Rotational levels of ⁶³Cu²⁷Al up to J = 80

For the ¹Σ⁺ state of ⁶³Cu²⁷Al, let ρ = r/(2.39 Å) > 0 be the scaled bond length and z = 1 − 1/ρ. At rotational quantum number J, in cm⁻¹,

H_J = 0.1563(−d²/dρ² + J(J + 1)/ρ²) + V, V = 122800z² − 101000z³ − 92000z⁴ − 310000z⁵ + 3200000z⁶.

The constant B = 0.1563 belongs to the reduced mass 18.885 u. V was fitted to CCSD(T)/def2-TZVPP energies from 2.12 to 2.86 Å (rms error 1 cm⁻¹ about its unrounded minimum) and made to keep a single well outside that range; the rounded numbers define H_J.

Bound the lowest eigenvalue E(J) for J ≤ 80, and the rotational constant B₀ = 0.1563⟨1/ρ²⟩ of the J = 0 state. All claims are about this model, not about experiment.

Bounds, including the coefficients of linear ones, the range of B₀'s percentage change and any figure marked "at least", are rounded outwards (lower ones down, upper ones up). Gaps and percentages come from the printed numbers.

By Sturm's theorem V ≥ 99630(z − 0.00023)² − 0.03 for all z < 1. The right side is Kratzer's potential, 99630/ρ² − 199214.2/ρ + 99584.15. Its 1/ρ² term joins the centrifugal one, leaving a Coulomb problem at any J. With g = 99630/0.1563 = 637428.023 and n = ½ + √(g + (J + ½)²),

E(J) ≥ 99630·0.99977²·(1 − g/n²) − 0.03.

At J = 0, n = 798.891053 and E ≥ 124.6; at J = 80, n = 802.938953 and E ≥ 1124.9. The curve 99000z², also under V and with its own g = 633397.313, gives a lower bound β on the next level when n is raised by 1.

Trial functions ρ^p exp(−bρ) have rational moments. For J = 0 take p = 885.6 and b = 884, so that (1771.2 − k)⟨zᵏ⁺¹⟩ = (3.2 − 2k)⟨zᵏ⟩ + k⟨zᵏ⁻¹⟩ and ⟨z⟩ = 0.00181, ⟨z²⟩ = 0.000566133, ⟨z³⟩ = 1.786×10⁻⁶, ⟨z⁴⟩ = 9.58×10⁻⁷, ⟨z⁵⟩ = 1.44×10⁻⁹ and ⟨z⁶⟩ = 2.71×10⁻⁹. The kinetic energy is 0.1563·884²/1770.2 = 68.9987 and ⟨V⟩ = 69.5211 − 0.1804 − 0.0881 − 0.0004 + 0.0087. The sum ε, rounded up below, is an upper bound, and with the variance σ² Temple's lower bound is ε − σ²/(β − ε).

J | Kratzer's bound | p | b | ε | σ² | β | Temple's bound
0 | 124.6 | 885.6 | 884 | 138.260 | 11.4 | 372.1 | 138.210
20 | 190.0 | 885.1 | 883 | 203.668 | 11.4 | 437.3 | 203.618
40 | 379.7 | 883.5 | 880 | 393.263 | 11.6 | 626.3 | 393.212
60 | 692.0 | 882.74 | 877 | 705.882 | 11.4 | 937.7 | 705.831
80 | 1124.9 | 878.9 | 870 | 1139.599 | 11.7 | 1369 | 1139.547

At J = 80 the gap between the bounds, relative to the rotational energy 1001, is 1.5% with Kratzer's curve (200 ms) and 0.0052% with Temple's (70 ms, given β). Mixing in the powers ρ^(p−2) to ρ^(p+2) gives [1139.584530, 1139.584541], or 1.1×10⁻⁶% (3 ms, given β, p and b), and with ρ^(p−4) to ρ^(p+4) the gap is 1.0×10⁻⁷% (5 ms). Those nine functions give 138.245707 ≤ E(0) ≤ 138.245708, 203.653241 ≤ E(20) ≤ 203.653242, 393.248454 ≤ E(40) ≤ 393.248455, 705.867116 ≤ E(60) ≤ 705.867117 and 1139.584539 ≤ E(80) ≤ 1139.584540.

H_J is linear in λ = J(J + 1), so E is a minimum of linear functions and concave in λ. It lies above the chord from λ = 0 to 6480, and below the line given by the J = 0 trial function, whose ⟨1/ρ²⟩ is 1768²/(1771.2·1770.2). For all 81 values of J at once,

138.245 + 0.154527λ ≤ E(J) ≤ 138.26 + 0.155824λ.

At J = 40 (λ = 1640) this reads 391.66928 ≤ E ≤ 393.81136. The chord loses 1.6 there, against 14 for Kratzer's curve.

B₀ is the slope at λ = 0, so it lies between the slopes of the chords on either side. The operator is just as well defined for the unphysical λ = ±¼. Thirteen functions give E ≥ 138.206753414 at λ = −¼, E ≤ 138.245707382 at 0 and E ≥ 138.284661323 at ¼, so 0.15581576 ≤ B₀ ≤ 0.15581588. Zero-point motion thus changes the rotational constant of ⁶³Cu²⁷Al by −0.3099% to −0.3097%. Dunham's first-order estimate, with ω = 2√(0.1563·122800) and a₁ = −101000/122800 − 2, is B + 3B²(1 + a₁)/ω = 0.15581795, too high by at least 2.0×10⁻⁶.

Concavity also makes the rigid rotor E(0) + B₀λ an upper bound. Its certified excess, beside the usual centrifugal estimate (0.1563²/122800)λ², is:

J | excess | estimate
20 | [0.035084, 0.035137] | 0.0350928
40 | [0.53509, 0.53530] | 0.5350659
60 | [2.66427, 2.66472] | 2.664905
80 | [8.34729, 8.34808] | 8.35352

At J = 80 the estimate is too high by at least 0.0054.

Gaps and ratios use the printed bounds unless stated. Intermediate decimals and uncertified values are each rounded from full precision.